46 particles with the Riesz repulsion 1/r⁶ in a periodic 2D cell

46 identical classical particles lie in a periodic cell of area 46, which is a square. They and their images interact by v(r) = 1/r⁶. Enclose e₀, the least value of the energy per particle e.

Bounds, including those on the frustration, are rounded outwards (lower ones down, upper ones up). Gaps come from the printed bounds.

The edges are 6.782, 6.782, and the wave exp(2πik·x) with indices (n₁ n₂) has k² = q/46, where q = n₁² + n₂². Take Ewald's split v = s + w with s = ∫ exp(−τr²) τ² dτ/Γ(3) over τ > π, and let a hat denote the Fourier transform. Then e = b + ½ Σ s(r) + ½ Σ m ŵ(k). The first sum is over a particle's partners and images, averaged over particles, and the second over k ≠ 0, with m = |Σ exp(2πik·x)|²/2116. The constant is b = [ŵ(0) − w(0)]/2 = 1.29193. Both sums are nonnegative, so e₀ ≥ 1.291.

A Bravais lattice fits if its reciprocal basis has integer indices with determinant ±46. The best found are:
basis | q | first three r (partners) | ½ Σ s | ½ Σ m ŵ | e, at most
(1 7) (6 −4) | 50, 52 | 1.043 (2), 1.063 (2), 1.123 (2) | 0.5997 | 0.2018 | 2.0935
(6 2) (5 −6) | 40, 61 | 0.933 (2), 1.152 (2), 1.189 (2) | 0.8953 | 0.2522 | 2.440
(5 4) (4 −6) | 41, 52 | 0.944 (2), 1.063 (2), 1.359 (2) | 0.893 | 0.255 | 2.440
(2 −6) (7 2) | 40, 53 | 0.933 (2), 1.073 (2), 1.391 (2) | 0.947 | 0.264 | 2.503
None of 304 numerical descents beats the first.

Following Delsarte and Yudin, move a function g(x) = Σ g_k cos(2πk·x)/46 from the first sum to the second. Both stay nonnegative if g lies below s summed over images and g_k ≥ −ŵ(k), and the bound rises by [g₀ − g(0)]/2. Linear programs find g, and Taylor bounds on boxes prove the inequality. Gaps are relative to the 0.802 between b and the upper bound. Unused waves have g_k = 0, so their ½ Σ m ŵ is dropped, which is listed for the best trial on the same scale. The relaxed (dual) optimum can give an unused wave an impossible m ≤ −0.002, and the first with k² < 5.5 is named.
q up to | waves | lower bound | gap | dropped | violated | seconds
13 | 44 | 1.366 | 91% | 25% | m(4 0) = −0.20 | 0.1
29 | 96 | 1.741 | 44% | 25% | m(4 4) = −0.40 | 0.2
50 | 160 | 1.858 | 29% | 15% | m(8 1) = −0.10 | 0.2
101 | 324 | 2.0692 | 3.0% | under 0.1% | m(10 2) = −0.23 | 0.4
153 | 488 | 2.0791 | 1.8% | under 0.1% | m(10 8) = −0.030 | 1.1
229 | 724 | 2.0793 | 1.8% | under 0.1% | m(13 8) = −0.022 | 0.9
So 2.0793 ≤ e₀ ≤ 2.0935.

Some waves of the best certificate, with m averaged over those related by symmetry (uncertified; 0 means zero within the solvers' tolerance):
indices | number | q | k | ŵ | ŵ + g_k | m, relaxed | m, trial
(1 0) | 4 | 1 | 0.147 | 6.82 | 11.6 | 0 | 0
(1 1) | 4 | 2 | 0.209 | 6.06 | 10.5 | 0 | 0
(2 0) | 4 | 4 | 0.295 | 4.85 | 8.63 | 0 | 0
(5 3) | 8 | 34 | 0.860 | 0.314 | 0.325 | 0 | 0
(6 0) | 4 | 36 | 0.885 | 0.266 | 0.233 | 0 | 0
(6 1) | 8 | 37 | 0.897 | 0.245 | 0.200 | 0 | 0
(6 2) | 8 | 40 | 0.933 | 0.191 | 0.122 | 0 | 0
(5 4) | 8 | 41 | 0.944 | 0.176 | 0.0973 | 0 | 0
(6 3) | 8 | 45 | 0.989 | 0.127 | 0.042 | 0 | 0
(7 0) | 4 | 49 | 1.032 | 0.0918 | 0.00094 | 0 | 0
(5 5) | 4 | 50 | 1.043 | 0.0847 | 0 | 0.20 | 0
(7 1) | 8 | 50 | 1.043 | 0.0847 | 0 | 0.063 | 0.25
(6 4) | 8 | 52 | 1.063 | 0.0722 | 0 | 0.11 | 0.25
(7 2) | 8 | 53 | 1.073 | 0.0666 | 0 | 0.35 | 0
(7 3) | 8 | 58 | 1.123 | 0.0448 | 0 | 0.022 | 0.25
(6 5) | 8 | 61 | 1.152 | 0.0353 | 0 | 0.069 | 0
(8 0) | 4 | 64 | 1.180 | 0.0279 | 0 | 0.077 | 0
(7 4) | 8 | 65 | 1.189 | 0.0258 | 0.010 | 0 | 0
(8 1) | 8 | 65 | 1.189 | 0.0258 | 0.0033 | 0 | 0
(8 2) | 8 | 68 | 1.216 | 0.0204 | 0.012 | 0 | 0
(12 8) | 8 | 208 | 2.126 | 6.16×10⁻⁷ | 0.00045 | 0 | 0.25
Over all waves, and from unrounded values, the trial's ½ Σ (ŵ + g_k) m is 4% of the gap, with 3% from (12 8), and its pairs' s − g is the rest.

The infinite triangular crystal has e = 2.07063. This cell provably frustrates it, by between 0.0086 and 0.023 per particle.